Building a superpotential for a Gaussian shell in two dimensions, one function at a time

In the continuum in two dimensions, H = −∇² + V(r) (ħ = 1, mass ½), with V(r) = −2e^(−(r − 1)²). Bound the lowest level E with m = 0 and with |m| = 1 by factorizing H. Errors are relative to the binding energy.

Bounds are rounded outwards (lower ones down, upper ones up). Errors come from the printed numbers, unless stated otherwise.

For m = 0 and any φ(r), let A = d/dr − 1/(2r) + φ. On reduced radial functions H = A†A + L, where L = V + φ′ + φ/r − φ², so E ≥ inf L (Barta), as A†A ≥ 0. If the solution of Au = 0 has a finite norm and energy, it gives the upper bound ⟨L⟩. Maximizing inf L is a convex problem. Of 27 candidate terms, each step adds the one that does best and can be rounded and proved in interval arithmetic, with near ties going to the shorter formula. A few of the others, picked by rank, are compared with it, using unrounded and uncertified optima. The tables give each step's bounds, L at a few radii, and the time to round and prove the lower bound. Errors are measured from the middle of the node count's interval.

1. Alone, r e^(−0.04r²) leaves an error of 36%. Using r/(25 + r²) instead would make it 1.1 times as large, and using r e^(−0.2r) instead would make it 1.2 times as large. With φ = 0.58r e^(−0.04r²), L = 1.16e^(−0.04r²) − 0.0464r²e^(−0.04r²) − 0.3364r²e^(−0.08r²) − 2e^(−(r − 1)²) ≥ −1.323, tightest at r ≈ 1.2.
2. Adding r e^(−r²) removes 57% of the error. That gain would be 69% as large with r/√(0.25 + r²), under 1% with 1/√r and under 1% with a constant. With φ = 0.545r e^(−0.04r²) − 0.5r e^(−r²), L = 1.09e^(−0.04r²) − 0.0436r²e^(−0.04r²) − 0.297025r²e^(−0.08r²) − 2e^(−(r − 1)²) − e^(−r²) + r²e^(−r²) + 0.545r²e^(−1.04r²) − 0.25r²e^(−2r²) ≥ −1.122, tightest at r ≈ 0.81 and 4.2.
3. Adding r e^(−0.5r) removes 72% of the error. That gain would be 99.8% as large with r e^(−0.25r²), under 1% with 1/√r and under 1% with a constant. With φ = 0.36r e^(−0.04r²) − 0.78r e^(−r²) + 0.562r e^(−0.5r), φ′ = 0.0144(25 − 2r²)e^(−0.04r²) + 0.78(2r² − 1)e^(−r²) + 0.281(2 − r)e^(−0.5r) and L ≥ −1.013, tightest at r ≈ 0.59 and 1.5.

A validated node count gives −0.9713 < E < −0.9712.
step | lower | error | upper | error | L(0.1) | L(0.62) | L(1.2) | L(2) | L(4) | time
1 | −1.323 | 36% | u ∉ L² | – | 0.266 | −0.732 | −1.321 | −0.883 | −1.277 | 20 ms
2 | −1.122 | 16% | u ∉ L² | – | −0.781 | −1.108 | −1.073 | −0.730 | −1.115 | 30 ms
3 | −1.013 | 4.3% | u ∉ L² | – | −0.657 | −1.012 | −0.996 | −0.925 | −0.995 | 50 ms

Refitting without one term multiplies the final unrounded error by 2.4 (r e^(−0.04r²)), 7.9 (r e^(−r²)) and 3.7 (r e^(−0.5r)). At step 3 the dual optimum (uncertified), the lowest-energy distribution that these terms can't rule out, puts probabilities 0.33, 0.59 and 0.08 at r ≈ 0.56, 1.5 and 3.7. Its ⟨r⟩ ≈ 1.37 and ⟨V⟩ ≈ −1.46 compare with the true 1.31 and −1.44.

For |m| = 1, L = V + φ′ + 3φ/r − φ².

1. Alone, r/(4 + r²) leaves an error of 321%. Using r e^(−0.5r) instead would make it about the same, and using r e^(−0.04r²) instead would make it 1.2 times as large. With φ = 4r/(4 + r²), L = 16/(4 + r²) − 24r²/(4 + r²)² − 2e^(−(r − 1)²) ≥ −0.386, tightest at r ≈ 1.6. Here u = r^(3/2) (4 + r²)⁻².
2. Adding r e^(−2r) removes 30% of the error. That gain would be 102% as large with r/(0.25 + r²) (a longer formula, which leaves nearly the same error). With φ = 4.4r/(4 + r²) − 0.9r e^(−2r), L = 17.6/(4 + r²) − 28.16r²/(4 + r²)² − 3.6e^(−2r) + 1.8r e^(−2r) + 7.92r²e^(−2r)/(4 + r²) − 0.81r²e^(−4r) − 2e^(−(r − 1)²) ≥ −0.298, tightest at r ≈ 1.7. Here u = r^(3/2) (4 + r²)^(−2.2) exp(−0.225e^(−2r) − 0.45r e^(−2r)).
3. Adding e^(−0.5r) removes 64% of the error. That gain would be 94% as large with 1/(0.5 + r). With φ = 2.5r/(4 + r²) − 7.5r e^(−2r) + 1.75e^(−0.5r), L = 5.25e^(−0.5r)/r − 0.875e^(−0.5r) + 10/(4 + r²) − 3.0625e^(−r) − 8.75r e^(−0.5r)/(4 + r²) − 11.25r²/(4 + r²)² − 30e^(−2r) + 15r e^(−2r) + 26.25r e^(−2.5r) + 37.5r²e^(−2r)/(4 + r²) − 56.25r²e^(−4r) − 2e^(−(r − 1)²) ≥ −0.1657, tightest at r ≈ 1.7 and 3.7.

A validated node count gives −0.09174 < E < −0.09173.
step | lower | error | upper | error | L(0.5) | L(1.3) | L(2.2) | L(4) | L(9) | time
1 | −0.386 | 321% | −0.0651 | 29% | 1.875 | −0.269 | −0.150 | −0.160 | −0.081 | 10 ms
2 | −0.298 | 225% | −0.0595 | 35% | 1.345 | −0.131 | −0.170 | −0.243 | −0.109 | 40 ms
3 | −0.1657 | 81% | −0.0817 | 11% | −0.1322 | −0.0383 | −0.1166 | −0.1592 | −0.0224 | 70 ms

At step 3 the dual optimum (uncertified), the lowest-energy distribution that these terms can't rule out, puts probabilities 0.0644, 0.7097 and 0.2259 at r ≈ 0.5115, 1.726 and 3.695. Its ⟨r⟩ ≈ 2.09 and ⟨V⟩ ≈ −0.940 compare with the true 2.61 and −0.731.